A two-dimensional donor in a disc with a magnetic field and a Robin wall: local-energy bounds

In effective atomic units, H = ½(−i∇ + A)² − 2/r acts in the 2D continuum region r < 1, with ∂ψ/∂r = ½ψ at r = 1. The vector potential A_φ = 2r describes a uniform field B = 4. States go as e^(imφ). Bound E, the lowest level with m = 0, from both sides. Levels are counted within that sector.

Bounds are rounded outwards (lower ones down, upper ones up). Gaps come from the printed numbers.

Here ½(m/r + A_φ)² = 2r².

Put r = x and write the radial function as f(x). On 0 < x < 1,
  Hf = [−x f″ − f′ − (4 − 4x³)f]/(2x).
The boundary condition is f′(1) = ½f(1). If f > 0 inside, E lies between the extremes of the local energy e = Hf/f (Barta). For e to stay finite, f needs f′(0) = −4f(0) (the cusp).

For f = a₀ + a₁x + a₂x² that means 4a₀ + a₁ = 0 and a₀ − a₁ − 3a₂ = 0, so f = 3 − 12x + 5x². It has a zero between 0 and 1/2, since f(1/2) = −7/4, and gives no bound.

Degree 7 allows:
  f = 49 − 196x + 386x² − 488x³ + 427x⁴ − 251x⁵ + 89x⁶ − 14x⁷,
  f′ = −196 + 772x − 1464x² + 1708x³ − 1255x⁴ + 534x⁵ − 98x⁶,
  f″ = 772 − 2928x + 5124x² − 5020x³ + 2670x⁴ − 588x⁵,
  2x·Hf = −760x + 2848x² − 4684x³ + 3783x⁴ − 656x⁵ − 1622x⁶ + 1764x⁷ − 1004x⁸ + 356x⁹ − 56x¹⁰,
  e = (−760 + 2848x − 4684x² + 3783x³ − 656x⁴ − 1622x⁵ + 1764x⁶ − 1004x⁷ + 356x⁸ − 56x⁹)/(98 − 392x + 772x² − 976x³ + 854x⁴ − 502x⁵ + 178x⁶ − 28x⁷).
Expand both polynomials in x^j(1 − x)^(9 − j):
j | numerator | denominator | ratio
0 | −760 | 98 | −7.755
1 | −3992 | 490 | −8.147
2 | −9260 | 1164 | −7.955
3 | −13101 | 1684 | −7.780
4 | −12594 | 1606 | −7.842
5 | −8497 | 1056 | −8.046
6 | −3916 | 490 | −7.992
7 | −1239 | 158 | −7.842
8 | −274 | 34 | −8.059
9 | −31 | 4 | −7.750
The denominators are positive, so f has no other zero and e is a weighted mean of the ratios. Rows 1 and 9 prove −8.147 ≤ E ≤ −7.750. Subdivision sharpens that to −7.954 ≤ E ≤ −7.750, with e least near x = 0.23.

Degree 8 allows:
  f = 99 − 396x + 786x² − 1031x³ + 999x⁴ − 726x⁵ + 377x⁶ − 123x⁷ + 19x⁸,
  f′ = −396 + 1572x − 3093x² + 3996x³ − 3630x⁴ + 2262x⁵ − 861x⁶ + 152x⁷,
  f″ = 1572 − 6186x + 11988x² − 14520x³ + 11310x⁴ − 5166x⁵ + 1064x⁶,
  2x·Hf = −1560x + 6135x² − 11464x³ + 12570x⁴ − 7524x⁵ + 395x⁶ + 3272x⁷ − 2980x⁸ + 1508x⁹ − 492x¹⁰ + 76x¹¹,
  e = (−1560 + 6135x − 11464x² + 12570x³ − 7524x⁴ + 395x⁵ + 3272x⁶ − 2980x⁷ + 1508x⁸ − 492x⁹ + 76x¹⁰)/(198 − 792x + 1572x² − 2062x³ + 1998x⁴ − 1452x⁵ + 754x⁶ − 246x⁷ + 38x⁸).
Expand both polynomials in x^j(1 − x)^(10 − j):
j | numerator | denominator | ratio
0 | −1560 | 198 | −7.879
1 | −9465 | 1188 | −7.967
2 | −26449 | 3354 | −7.886
3 | −45482 | 5762 | −7.893
4 | −52786 | 6632 | −7.959
5 | −42873 | 5370 | −7.984
6 | −24733 | 3122 | −7.922
7 | −10316 | 1304 | −7.911
8 | −3072 | 386 | −7.959
9 | −604 | 76 | −7.947
10 | −64 | 8 | −8.000
Rows 10 and 0, rounded outwards, prove −8.000 ≤ E ≤ −7.878.

The next level in the sector is Δ ≈ 7.86 higher. Polynomials fitted to flatten e about a numerical solution's energy, checked exactly, give:
degree | lower | upper | gap/Δ | seconds
4 | −11.1 | −4.4 | 0.85 | 0.008
6 | −8.04 | −7.73 | 0.039 | 0.01
8 | −7.9218 | −7.9139 | 0.0010 | 0.01
10 | −7.91815 | −7.91799 | 2.0e-5 | 0.02
13 | −7.91807171 | −7.91807141 | 3.8e-8 | 0.03

At E ≈ −7.918 the eigenfunction's series begins 1 − 4x + 7.96x² − 10.6x³ + 10.8x⁴ − 9.06x⁵, and f/99 begins 1 − 4x + 7.94x² − 10.4x³ + 10.1x⁴ − 7.33x⁵. The printed f of degree 8 has ⟨r⟩ ≈ 0.2573, against 0.2577 for the eigenfunction (both uncertified). Its bounds are 0.016 Δ apart, while its mean energy is only 2.0e-6 Δ above E (from unrounded values).

Local-energy bounds on the lowest level at five values of m:
m | lower | upper
1 | 1.2421 | 1.2422
0 | −7.9181 | −7.9180
−1 | −2.7579 | −2.7578
−2 | −1.4940 | −1.4939
−3 | 0.7314 | 0.7315
So E lies below every level of m = 1, −1, −2 and −3.